Bounds from the relative motion of a pair: 5 electrons (4 up, 1 down) in a 2D trap at coupling 2.8

In the 2D continuum and in oscillator units, 5 electrons (4 up, 1 down) have H = Σ (pᵢ² + rᵢ²)/2 + Σ 2.8/rᵢⱼ, with ten pairs. Bound the lowest energy E.

Final and intermediate bounds are rounded outwards (lower ones down, upper ones up), with their coefficients rounded in the safe direction. Gaps come from the printed bounds.

1. Hall and Post's identity. Σ pᵢ² = ((Σ pᵢ)² + Σ (pᵢ − pⱼ)²)/5, and the same holds for positions. So H is the centre of mass, at 1, plus 2/5 of a sum over pairs of h = −∇² + r²/4 + 7/r. Total spin at least 3/2 makes at least 3·5·3/8 + 15/8 = 15/2 of the 10 pairs triplets on average, and those are odd in r. Odd levels lie higher, so that least number is the worst case.

2. The pair. If φu > 0 and Q = r(h − ε)(φu)/φ ≥ 0, then h ≥ ε at that angular momentum, by Barta's inequality. The polynomial u is the series solution of Q = 0, cut off and rounded down.
Even pairs are lowest at ℓ = 0.
ε = 4.8, φ = exp(−0.14r²): Q = −ru″ − (1 − 0.56r²)u′ + (7 − 4.24r + 0.1716r³)u.
Then u = 1 + 7r gives Q ≥ 44.76r − 25.76r² + 0.1716r³ + 1.201r⁴ ≥ r(r − 2.627)²(6.4816 + 1.201r), term by term.
ε = 4.99, φ = exp(−0.18r²): Q = −ru″ − (1 − 0.72r²)u′ + (7 − 4.27r + 0.1204r³)u.
Then u = 1 + 7r + 11r² gives Q ≥ 0.73r + 52.1r² − 31.1r³ + 0.842r⁴ + 1.32r⁵ ≥ r²(r − 2.6)²(7.70 + 1.32r), term by term.
ε = 5.14, φ = exp(−0.225r²): Q = −ru″ − (1 − 0.9r²)u′ + (7 − 4.24r + 0.0475r³)u.
Then u = 1 + 7r + 11r² + 5.9r³ gives Q ≥ 0.76r + 0.52r² + 14.5r³ − 8.76r⁴ + 0.522r⁵ + 0.280r⁶ ≥ r³(r − 2.67)²(2.017 + 0.280r), term by term.
Odd pairs are lowest at ℓ = 1.
ε = 5.11, φ = r·exp(−0.16r²): Q = −ru″ − (3 − 0.64r²)u′ + (7 − 3.83r + 0.1476r³)u.
Then u = 1 + 2.3r gives Q ≥ 0.1 + 12.2r − 7.34r² + 0.147r³ + 0.339r⁴ ≥ r(r − 2.55)²(1.875 + 0.339r), term by term.
ε = 5.32, φ = r·exp(−0.22r²): Q = −ru″ − (3 − 0.88r²)u′ + (7 − 3.56r + 0.0564r³)u.
Then u = 1 + 2.33r + 1.59r² gives Q ≥ 0.01 + 0.03r + 4.885r² − 2.806r³ + 0.1314r⁴ + 0.08967r⁵ ≥ r²(r − 2.78)²(0.6299 + 0.08967r), term by term.
ε = 5.389, φ = r·exp(−0.245r²): Q = −ru″ − (3 − 0.98r²)u′ + (7 − 3.429r + 0.0099r³)u.
Then u = 1 + 2.333r + 1.612r² + 0.3713r³ gives Q ≥ 0.001 + 0.006r + 0.000983r² + 0.24097r³ − 0.15847r⁴ + 0.015958r⁵ + 0.0036758r⁶ ≥ r³(r − 2.611)²(0.035153 + 0.0036758r), term by term.
The first polynomials give E ≥ 1 + 4.8 + 3·5.11 = 21.13, and the last E ≥ 1 + 5.14 + 3·5.389 ≥ 22.30.

3. A trial state. Fill the unit oscillator's orbitals, labelled by right and left circular quanta: (0,0) (1,0) (0,1) (2,0) for spin up; (0,0) for spin down. The pair distribution follows from the form factors ⟨a|e^(ik·r)|b⟩, quoted without e^(−x/2), where x = k²/2. Each mode contributes the Laguerre polynomial Lₙ(y) on the diagonal, and the squared modulus (m!/n!)y^(n−m)[Lₘ^(n−m)(y)]² between m < n quanta, with y = x/2. The squared form factors between different orbitals are x/2 for (0,0)(1,0), (0,0)(0,1); x²/8 for (0,0)(2,0); x²/4 for (1,0)(0,1); x − x²/2 + x³/16 for (1,0)(2,0); x³/16 for (0,1)(2,0).
The diagonal form factors sum to 5 − 2x + x²/8, whose square is 25 − 20x + 21x²/4 − x³/2 + x⁴/64.
Exchange removes the sum of all squared moduli, 4 + 3x²/2 + x⁴/64 (spin up) and 1 (spin down).
Halving the rest, Σ⟨e^(ik·rᵢⱼ)⟩ = (10 − 10x + 15x²/8 − x³/4)e^(−x). By Fourier transformation, xʲe^(−x) adds to ⟨rˢ⟩ the Gaussian's value times (−s/2)(1 − s/2)…(j − 1 − s/2).
In Σ⟨1/rᵢⱼ⟩ the powers of x count as 1, 1/2, 3/4, 15/8 times √(π/2), which gives (10 − 5 + 45/32 − 15/32)·√(π/2) ≤ 7.4416.
No particle can lose a quantum, so the centre of mass is in its ground state, and the relative motion has the oscillator energy 4 + 4 = 8, half of it kinetic.

4. The upper bound. Stretching only the relative coordinates by t gives ⟨H⟩ ≤ 1 + 4/t² + 4t² + 20.837/t. At t = 1.5, E ≤ 25.67.

Result: 22.30 ≤ E ≤ 25.67. Relative to the trial energy's rise above the free level, 25.67 − 9 = 16.67, the gaps are 27.2% (first polynomial) and 20.2% (last polynomial). The pair's numerical solution, which guided each ε, would raise 22.30 to 22.40 (uncertified).

Second case. 5 electrons (4 up, 1 down) have H = Σ (pᵢ² + rᵢ²)/2 + Σ 4/rᵢⱼ, with ten pairs.

1. Hall and Post's identity. Σ pᵢ² = ((Σ pᵢ)² + Σ (pᵢ − pⱼ)²)/5, and the same holds for positions. So H is the centre of mass, at 1, plus 2/5 of a sum over pairs of h = −∇² + r²/4 + 10/r. Total spin at least 3/2 makes at least 3·5·3/8 + 15/8 = 15/2 of the 10 pairs triplets on average, and those are odd in r.

2. The pair.
Even pairs are lowest at ℓ = 0.
ε = 5.8, φ = exp(−0.075r²): Q = −ru″ − (1 − 0.3r²)u′ + (10 − 5.5r + 0.2275r³)u.
Then u = 1 + 10r gives Q ≥ 94.5r − 52r² + 0.227r³ + 2.27r⁴ ≥ r(r − 2.731)²(12.625 + 2.27r), term by term.
ε = 6.09, φ = exp(−0.16r²): Q = −ru″ − (1 − 0.64r²)u′ + (10 − 5.45r + 0.1476r³)u.
Then u = 1 + 10r + 23.6r² gives Q ≥ 0.15r + 187.9r² − 98.27r³ + 1.476r⁴ + 3.483r⁵ ≥ r²(r − 2.93)²(21.88 + 3.483r), term by term.
ε = 6.22, φ = exp(−0.2r²): Q = −ru″ − (1 − 0.8r²)u′ + (10 − 5.42r + 0.09r³)u.
Then u = 1 + 10r + 23r² + 20r³ gives Q ≥ 2.58r + 3.8r² + 112r³ − 59.5r⁴ + 2.07r⁵ + 1.8r⁶ ≥ r³(r − 2.96)²(12.72 + 1.8r), term by term.
Odd pairs are lowest at ℓ = 1.
ε = 6.1, φ = r·exp(−0.12r²): Q = −ru″ − (3 − 0.48r²)u′ + (10 − 5.14r + 0.1924r³)u.
Then u = 1 + 3.3r gives Q ≥ 0.1 + 27.8r − 15.4r² + 0.192r³ + 0.634r⁴ ≥ r(r − 2.747)²(3.6751 + 0.634r), term by term.
ε = 6.36, φ = r·exp(−0.2r²): Q = −ru″ − (3 − 0.8r²)u′ + (10 − 4.76r + 0.09r³)u.
Then u = 1 + 3.3r + 3.5r² gives Q ≥ 0.1 + 0.24r + 21.9r² − 11.0r³ + 0.297r⁴ + 0.315r⁵ ≥ r²(r − 3.112)²(2.2575 + 0.315r), term by term.
ε = 6.48, φ = r·exp(−0.23r²): Q = −ru″ − (3 − 0.92r²)u′ + (10 − 4.64r + 0.0384r³)u.
Then u = 1 + 3.33r + 3.58r² + 1.56r³ gives Q ≥ 0.01 + 0.02r + 0.0124r² + 5.614r³ − 2.805r⁴ + 0.1374r⁵ + 0.05990r⁶ ≥ r³(r − 3.26)²(0.5279 + 0.05990r), term by term.
The first polynomials give E ≥ 1 + 5.8 + 3·6.1 = 25.1, and the last E ≥ 1 + 6.22 + 3·6.48 = 26.66.

3. A trial state. As in the last case.

4. The upper bound. Stretching only the relative coordinates by t gives ⟨H⟩ ≤ 1 + 4/t² + 4t² + 29.767/t. At t = 1.63, E ≤ 31.40.

Result: 26.66 ≤ E ≤ 31.40. Relative to the trial energy's rise above the free level, 31.40 − 9 = 22.4, the gaps are 28.1% (first polynomial) and 21.2% (last polynomial). The pair's numerical solution would raise 26.66 to 26.97 (uncertified).